Ising model on the trellis lattice: how to share the energy among clusters

The infinite trellis lattice has sites (0,0), (0,1), repeated with periods (2,0) and (1,2), with metric R² = x² + 3y². Each site has a spin σ = ±1, and H = Σ J σᵢσⱼ − Σ h σᵢ, counting each pair once, with couplings labelled by symmetry class.

class | R² | example | pairs per site
1 | 3 | (0,0) to (0,1) | 1/2
2 | 4 | (1,−1) to (0,0) | 1
2′ | 4 | (0,0) to (2,0) | 1

Bound the ground-state energy per site, E₀, for (J₁, J₂, J₂′, h) = (6, 4, 3, 6), (8, 3, 4, 16) and (10, 6, 2, 9).

With spatial averages M = ⟨σ⟩ and C = ⟨σᵢσⱼ⟩, the energy per site is E = (1/2)J₁C₁ + J₂C₂ + J₂′C₂′ − hM. If a cluster's energy ε averages to E over its symmetry images, then E₀ ≥ min ε. Equal shares divide each coefficient by the number of such terms in the cluster. Optimized shares, from a linear program, move weight between terms that are congruent under the lattice's symmetries. Consistent marginals also allow differences of congruent products that are not in H, which average to zero too. Every bound is checked exactly on all states. The clusters need not be nested, and a site's letter also stands for its value.

sites | cluster | terms in M, C₁, C₂, C₂′ | states up to symmetry
4 | a (0,0), b (0,1), c (−1,2), d (1,2) | 4, 1, 2, 1 | 12
6 | a (1,−1), b (0,0), c (2,0), d (0,1), e (2,1), f (1,2) | 6, 2, 4, 2 | 24
7 | a (0,0), b (2,0), c (0,1), d (2,1), e (−1,2), f (1,2), g (3,2) | 7, 2, 4, 4 | 72
10 | a (−1,−1), b (1,−1), c (−2,0), d (0,0), e (2,0), f (−2,1), g (0,1), k (2,1), l (−1,2), m (1,2) | 10, 3, 8, 6 | 288
11 | a (−2,0), b (0,0), c (2,0), d (4,0), e (−2,1), f (0,1), g (2,1), k (4,1), l (−1,2), m (1,2), o (3,2) | 11, 4, 6, 8 | 1056

The 4-site cluster can be checked by hand. The table below lists its states up to symmetry, with their sums of the terms in M, C₁, C₂, C₂′, and their energies.
For (6, 4, 3, 6), equal shares for (M, C₁, C₂, C₂′) are (−3/2, 3, 2, 3), which gives ε₁ ≥ −7. Adding (1/2)(c + d) − (1/2)b − (1/2)a, which averages to 0, gives ε₁′ ≥ −6.
For (8, 3, 4, 16), equal shares are (−4, 4, 3/2, 4), which gives ε₂ ≥ −11. Adding (1/2)(c + d) − b, which averages to 0, gives ε₂′ ≥ −9.
For (10, 6, 2, 9), equal shares are (−9/4, 5, 3, 2), which gives ε₃ ≥ −27/2. Adding (5/4)(c + d) − (9/4)b − (1/4)a, which averages to 0, gives ε₃′ ≥ −9.

abcd | sums of its terms | 2ε₁ | ε₁′ | 2ε₂ | ε₂′ | 4ε₃ | ε₃′
++++ | 4, 1, 2, 1 | 8 | 4 | −10 | −5 | 16 | 4
+++− | 2, 1, 0, −1 | −6 | −4 | −16 | −9 | −6 | −4
++−− | 0, 1, −2, 1 | 4 | 0 | 10 | 3 | 4 | −4
+−++ | 2, −1, −2, 1 | −14 | −6 | −22 | −9 | −54 | −9
+−+− | 0, −1, 0, −1 | −12 | −6 | −16 | −7 | −28 | −5
+−−− | −2, −1, 2, 1 | 14 | 6 | 22 | 11 | 30 | 7
−+++ | 2, −1, 2, 1 | 2 | 2 | −10 | −5 | −6 | −1
−++− | 0, −1, 0, −1 | −12 | −6 | −16 | −9 | −28 | −9
−+−− | −2, −1, −2, 1 | −2 | −2 | 10 | 3 | −18 | −9
−−++ | 0, 1, −2, 1 | 4 | 4 | 10 | 7 | 4 | 6
−−+− | −2, 1, 0, −1 | 6 | 4 | 16 | 9 | 30 | 10
−−−− | −4, 1, 2, 1 | 32 | 16 | 54 | 27 | 88 | 22

For (6, 4, 3, 6), take σ = −1 only where 2x − y ≡ 0, 3 mod 8 (4-site cell). Its moments (M, C₁, C₂, C₂′) are (0, −1, 0, −1), so E₀ ≤ −6. The table gives a lowest state of each cluster under equal shares, and its lower bounds. Gaps, in brackets, are relative to the ordering energy (a uniformly random configuration’s energy minus this one’s), 6. Consistent marginals gain nothing over optimized shares on these clusters.

sites | lowest state | equal | optimized
4 | +−++ | −7 (17%) | −6
6 | ++−−++ | −8 (33%) | −6
7 | +−−+++− | −103/14 (23%) | −6
10 | +++−+−+−++ | −32/5 (6.7%) | −6
11 | +−+−−+−++−+ | −72/11 (9.1%) | −6

So E₀ = −6. On 4 sites equal shares pick +−++, which, averaged over the cluster's symmetries, gives ⟨b⟩ = −1 but ⟨c⟩ = 1, although these are congruent.

For (8, 3, 4, 16), take σ = −1 only where 2x − y ≡ 0, 1 mod 6 (6-site cell). Its moments are (1/3, −1/3, −1/3, −1/3), so E₀ ≤ −9. Gaps, in brackets, are relative to the ordering energy, 9. Consistent marginals gain nothing over optimized shares on these clusters.

sites | lowest state | equal | optimized
4 | +−++ | −11 (22%) | −9
6 | ++−−++ | −40/3 (48%) | −9
7 | +−−++++ | −76/7 (21%) | −9
10 | +++−+−+−++ | −176/15 (30%) | −9
11 | +−+−−+−++++ | −114/11 (15%) | −9

So E₀ = −9.

For (10, 6, 2, 9), take σ = −1 only where y ≡ 0 mod 2 (2-site cell). Its moments are (0, −1, −1, 1), so E₀ ≤ −9. Gaps, in brackets, are relative to the ordering energy, 9. Consistent marginals gain nothing over optimized shares on these clusters.

sites | lowest state | equal | optimized
4 | +−++ | −27/2 (50%) | −9
6 | ++−−++ | −10 (11%) | −9
7 | ++−−+++ | −90/7 (43%) | −9
10 | +++−−−+++− | −49/5 (8.9%) | −9
11 | ++++−−−−+++ | −126/11 (27%) | −9

So E₀ = −9.

The linear programs for the two largest clusters took 0.1 s on 10 sites and 0.9 s on 11 sites.